Classical Heisenberg spins on the diamond lattice, with J₁, J₂, J₄ and J₅

The infinite diamond lattice has sites (0,0,0), (1,1,1), repeated with periods (2,2,0), (2,0,2) and (0,2,2), with metric R² = x² + y² + z². Each site has a classical unit vector S in three dimensions, and H = Σ J Sᵢ·Sⱼ, counting each pair once, with couplings labelled by symmetry class.

class | R² | example | pairs per site
1 | 3 | (0,0,0) to (1,1,1) | 2
2 | 8 | (0,0,0) to (2,2,0) | 6
4 | 16 | (0,0,0) to (4,0,0) | 3
5 | 19 | (0,0,0) to (3,3,1) | 6

Bound the ground-state energy per site, E₀, for (J₁, J₂, J₄, J₅) = (10, −2, 1, −1), (8, 4, −1, 1), (5, 3, −1, 1) and (4, −2, −1, −1).

Decimal bounds are rounded outwards (lower ones down, upper ones up). The field that saturates the spins is rounded up, and gaps come from the printed bounds.

The Luttinger–Tisza method relaxes |S| = 1 on every site to ⟨|S|²⟩ = 1 on average. The energy is then a quadratic form in Fourier modes, so E₀ ≥ min λ(k), where λ is the lowest eigenvalue of Λ = ½ Σ J e^(ik·r), summed over the separations r from one sublattice to another. Here k·r = ux + vy + wz, and the sublattices are those of (0,0,0) and (1,1,1). The nonzero upper entries are
Λ₁₁ = Λ₂₂ = 2J₂(cos 2u cos 2v + cos 2u cos 2w + cos 2v cos 2w) + J₄(cos 4u + cos 4v + cos 4w)
Λ₁₂ = 2J₁(cos u cos v cos w − i sin u sin v sin w) + 2J₅(cos 3u cos 3v cos w − i sin 3u sin 3v sin w + cos 3u cos v cos 3w − i sin 3u sin v sin 3w + cos u cos 3v cos 3w − i sin u sin 3v sin 3w)

Symmetric points of the zone, with some exact eigenvalues, are:
k₁ = (0°, 0°, 0°): 6J₂ + 3J₄ − 2J₁ − 6J₅, 2J₁ + 6J₂ + 3J₄ + 6J₅
k₂ = (90°, 0°, 0°): 3J₄ − 2J₂ (×2)
k₃ = (90°, 45°, 0°): J₄ − 2J₂ (×2)
k₄ = (45°, 45°, 45°): −J₁ − 3J₄ − 3J₅, J₁ − 3J₄ + 3J₅

For (10, −2, 1, −1), in terms of each class's mean C = ⟨Sᵢ·Sⱼ⟩, the energy per site is E = 20C₁ − 12C₂ + 3C₄ − 6C₅ ≥ −41. A squared sum of the spins a, b, c, … of a cluster is never negative, and averaging it over the cluster's symmetry images constrains these means. Brackets give the classes of its pairs. Elaborate squares can do better than simple ones, but are listed only where they match the best bound from λ.
On the triangle a (0,0,0), b (2,2,0), c (1,1,1) [ac, bc in class 1; ab in 2], ⟨|a + b + 2c|²⟩ = 6 + 8C₁ + 2C₂, so L₁ = 3 + 4C₁ + C₂ ≥ 0.
On the parallelogram a (0,0,0), b (2,2,0), c (−1,−1,1), d (1,1,1) [ac, ad, bd in 1; ab, cd in 2; bc in 5], ⟨|a − b + c − d|²⟩ = 4 + 2C₁ − 4C₂ − 2C₅, so L₂ = 2 + C₁ − 2C₂ − C₅ ≥ 0.
On the square a (2,−2,0), b (0,0,0), c (4,0,0), d (2,2,0) [ab, ac, bd, cd in 2; ad, bc in 4], ⟨|b + c − a − d|²⟩ = 4 − 8C₂ + 4C₄, so L₃ = 1 − 2C₂ + C₄ ≥ 0.
On the tetrahedron a (0,0,0), b (2,2,0), c (1,1,1), d (2,0,2) [ac, bc, cd in 1; ab, ad, bd in 2], L₄ = ⟨|a + b + 2c + d|²⟩ = 7 + 12C₁ + 6C₂ ≥ 0. So E + 143/6 = L₁ + 6L₂ + 3L₃ + (5/6)L₄ ≥ 0.
In floating point, λ = −23, 7, 5, −10 at the symmetric points. The least found is −23.0165, at k = (6°, 6°, 6°). A grid of N steps along each reciprocal period misses at most B(2π/N)²/8, where B sums bounds on Λ's second derivatives in those phases. With B = 477/8, the grids N = 8, 64, 256 (refined only where needed, in interval arithmetic) have the least λ = −23, −23.0162, −23.0165, and so prove E₀ ≥ −27.6, −23.089, −23.0210, in 2 s.
Coplanar spins at azimuth k·r + φ on the site at r (one φ for each sublattice), with k = (6°, 6°, 6°), φ = (0°, 179.8°), all at polar angle 90° (as whenever none is given), have C = (−0.983646, 0.956773, 0.913545, −0.899513) and E ≤ −23.0164. So −23.0210 ≤ E₀ ≤ −23.0164. Relative to the size of the upper bound, the gaps were 78% (bonds), 3.5% (squares) and 0.020% (Luttinger–Tisza, all from the grid and rounding). The lower bound used only ⟨|S|²⟩ = 1, so it holds for every mode. The uniform mode has eigenvalue 5, so at magnetization M, E ≥ −23.0210 + 28.021M², and a field h ≥ 56.05, which adds −hM, saturates the spins.

For (8, 4, −1, 1), E = 16C₁ + 24C₂ − 3C₄ + 6C₅ ≥ −49.
On the centred tetrahedron a (0,0,0), b (2,2,0), c (1,1,1), d (2,0,2), e (0,2,2) [ac, bc, cd, ce in 1; ab, ad, ae, bd, be, de in 2], ⟨|a + b + 2c + d + e|²⟩ = 8 + 16C₁ + 12C₂, so L₅ = 2 + 4C₁ + 3C₂ ≥ 0.
On the sites of L₅, L₆ = ⟨|a + b + c + d + e|²⟩ = 5 + 8C₁ + 12C₂ ≥ 0.
On a (1,−1,−1), b (0,0,0), c (−2,2,0), d (−2,0,2), e (0,2,2) [ab in 1; bc, bd, be, cd, ce, de in 2; ac, ad, ae in 5], ⟨|2a + b + c + d + e|²⟩ = 8 + 4C₁ + 12C₂ + 12C₅, so L₇ = 2 + C₁ + 3C₂ + 3C₅ ≥ 0. So E + 61/4 = L₅ + (5/4)L₆ + 2L₇ + 3(1 − C₄) ≥ 0.
Here λ = −1, −11, −9, −8 at the symmetric points. The least found is −11.2326, at k = (85.5°, 0°, 0°). With B = 603/8, the grids N = 8, 64, 8192 have the least λ = −11, −11.2234, −11.23256, and so prove E₀ ≥ −16.9, −11.315, −11.2326, in 1 s.
Coplanar spins with k = (85.5°, 0°, 0°), φ = (0°, 180°) have C = (−0.0785, −0.3251, 0.9837, 0.1295) and E ≤ −11.2325. So −11.2326 ≤ E₀ ≤ −11.2325. The gaps were 336% (bonds), 36% (squares) and 0.00089% (Luttinger–Tisza, all from the grid and rounding).

For (5, 3, −1, 1), E = 10C₁ + 18C₂ − 3C₄ + 6C₅ ≥ −37. Better, E + 12 = L₆ + 2L₇ + 3(1 − C₄) ≥ 0.
Here λ = −1, −9, −7, −5 at the symmetric points. The least found is −9, at k₂. With B = 63, the grids N = 8, 64, 8192 each have the least λ = −9, and so prove E₀ ≥ −13.9, −9.076, −9.0001, in 4 s.
Coplanar spins with k = (90°, 0°, 0°), φ = (0°, 180°) have C = (0, −1/3, 1, 0) and E = −9. So −9.0001 ≤ E₀ ≤ −9. The gaps were 311% (bonds), 33% (squares) and 0.0011% (Luttinger–Tisza, all from the grid and rounding).

For (4, −2, −1, −1), E = 8C₁ − 12C₂ − 3C₄ − 6C₅ ≥ −29. Better, E + 17 = 6L₂ + 2(1 + C₁) + 3(1 − C₄) ≥ 0.
Here λ = −17, 1, 3, 2 at the symmetric points. The least found is −17, at k₁.
Collinear spins with k = (0°, 0°, 0°), φ = (0°, 180°) have C = (−1, 1, 1, −1) and E = −17. So E₀ = −17. The gaps were 71% (bonds) and 0 (squares).